The Neumann gap of a polyomino of 26 squares

· · · · A · ·
B C D E F · G
· H I J K L M
· N O P Q R ·
· S T U V W ·
X Y · · · Z ·

With ∂ψ/∂n = 0 on the boundary of these 26 unit squares, the continuum −∇² has λ₁ = 0. Bound λ₂. Where is its eigenfunction steepest?

Bounds are rounded outwards (lower ones down, upper ones up). Widths come from the printed bounds.

Let m be the mean of ψ on a square. Over adjacent pairs, Σ(m − m′)² ≤ ∫|∇ψ|², and the variance within the squares is at most ∫|∇ψ|²/π². Adding the variances between and within them gives 1/λ₂ ≤ 1/a + 1/π², where a is the gap of the squares' graph Laplacian.

Dropping CH, DI, FK, NO, OP, PQ, QR, ST, TU, UV and VW leaves a tree. Join every pair of squares by its path. By Cauchy–Schwarz, 26/a is at most the largest total length of the paths through one link.

link | smaller side | sizes | each side's summed distances to it | total length
JK | GKLMQRVWZ | 9, 17 | 18, 44 | 9×17 + 17×18 + 9×44 = 855
IJ | HINOSTXY | 8, 18 | 18, 45 | 8×18 + 18×18 + 8×45 = 828
KL | GLMRWZ | 6, 20 | 9, 64 | 6×20 + 20×9 + 6×64 = 684
HI | HNSXY | 5, 21 | 10, 66 | 5×21 + 21×10 + 5×66 = 645
EJ | ABCDEF | 6, 20 | 9, 56 | 6×20 + 20×9 + 6×56 = 636
HN | NSXY | 4, 22 | 6, 87 | 4×22 + 22×6 + 4×87 = 568
NS | SXY | 3, 23 | 3, 109 | 3×23 + 23×3 + 3×109 = 465
LR | RWZ | 3, 23 | 3, 87 | 3×23 + 23×3 + 3×87 = 399
DE | BCD | 3, 23 | 3, 79 | 3×23 + 23×3 + 3×79 = 375
SY | XY | 2, 24 | 1, 132 | 2×24 + 24×1 + 2×132 = 336
RW | WZ | 2, 24 | 1, 110 | 2×24 + 24×1 + 2×110 = 292
CD | BC | 2, 24 | 1, 102 | 2×24 + 24×1 + 2×102 = 276
LM | GM | 2, 24 | 1, 90 | 2×24 + 24×1 + 2×90 = 252
EF | AF | 2, 24 | 1, 82 | 2×24 + 24×1 + 2×82 = 236
IO | OT | 2, 24 | 1, 78 | 2×24 + 24×1 + 2×78 = 228
KQ | QV | 2, 24 | 1, 76 | 2×24 + 24×1 + 2×76 = 224
JP | PU | 2, 24 | 1, 68 | 2×24 + 24×1 + 2×68 = 208
XY | X | 1, 25 | 0, 156 | 25 + 156 = 181
WZ | Z | 1, 25 | 0, 134 | 25 + 134 = 159
BC | B | 1, 25 | 0, 126 | 25 + 126 = 151
GM | G | 1, 25 | 0, 114 | 25 + 114 = 139
AF | A | 1, 25 | 0, 106 | 25 + 106 = 131
OT | T | 1, 25 | 0, 102 | 25 + 102 = 127
QV | V | 1, 25 | 0, 100 | 25 + 100 = 125
PU | U | 1, 25 | 0, 92 | 25 + 92 = 117

So a ≥ 26/855 and λ₂ ≥ 0.0303. The full Laplacian has the diagonal (1, 1, 3, 3, 3, 3, 1, 3, 4, 4, 4, 3, 2, 3, 4, 4, 4, 3, 3, 3, 3, 3, 3, 1, 2, 1). With 0.175 taken off it, the pivots are 0.825, 0.825, 1.61, 2.20, 2.37, 1.19, 0.825, 1.99, 2.33, 2.44, 2.04, 2.33, 0.185, 1.89, 1.78, 1.16, −1.72, 9.60, 2.54, 2.36, 2.54, 2.53, 2.10, 0.825, 0.084, 0.0036. Only Q's is negative, so a > 0.175 and λ₂ ≥ 0.171. From above, try a bilinear ψ with these corner values:

  ·   ·   ·   ·  −5  −5   ·   ·
 11  10   7   2  −4  −5 −22 −22
 11   9   7   2  −3  −9 −19 −21
  ·  10   8   3  −3 −10 −15 −20
  ·  13  10   4  −3  −9 −12   ·
 23  19  15   5  −3 −10 −12   ·
 23  21  20   ·   · −13 −12   ·

Summed from A to Z, ∫|∇ψ|² = (4 + 16 + 40 + 150 + 184 + 112 + 34 + 30 + 156 + 184 + 256 + 376 + 120 + 76 + 196 + 256 + 256 + 124 + 256 + 454 + 340 + 256 + 40 + 64 + 120 + 24)/6 = 2062/3, ∫ψ² = (814 + 3790 + 2470 + 804 + 112 + 1042 + 15892 + 2616 + 978 + 94 + 1534 + 6502 + 12714 + 3820 + 1504 + 130 + 1534 + 4822 + 7438 + 2824 + 190 + 1534 + 4180 + 16672 + 12714 + 4980)/36 = 27926/9 and ∫ψ = 1/4. Without its mean, ψ gives λ₂ ≤ 0.222. On triangles of diameter h, Crouzeix–Raviart elements with Liu's correction, and conforming linear ones, give these lower and upper bounds:

h | edges | lower | upper | width/upper | time
1 | 172 | 0.189 | 0.222 | 15% | 10 ms
1/2 | 656 | 0.198 | 0.211 | 6.2% | 30 ms
1/4 | 2560 | 0.2021 | 0.2070 | 2.4% | 60 ms
1/8 | 10112 | 0.2035 | 0.2055 | 0.97% | 0.5 s (also bounding λ₃ to λ₆)

As the last mesh also gives λ₃ ≥ 0.313, the level is simple. An accurate trial state spends these percentages of its kinetic energy in each square, uncertified:

 ·  ·  ·  · <1  ·  ·
<1  1  3  4  2  ·  1
 ·  1  3  5  6 10  4
 ·  2  5  6  5  3  ·
 ·  8  9  8  6  1  ·
 2  5  ·  ·  · <1  ·

L, S and T take 27% of it, on 12% of the area.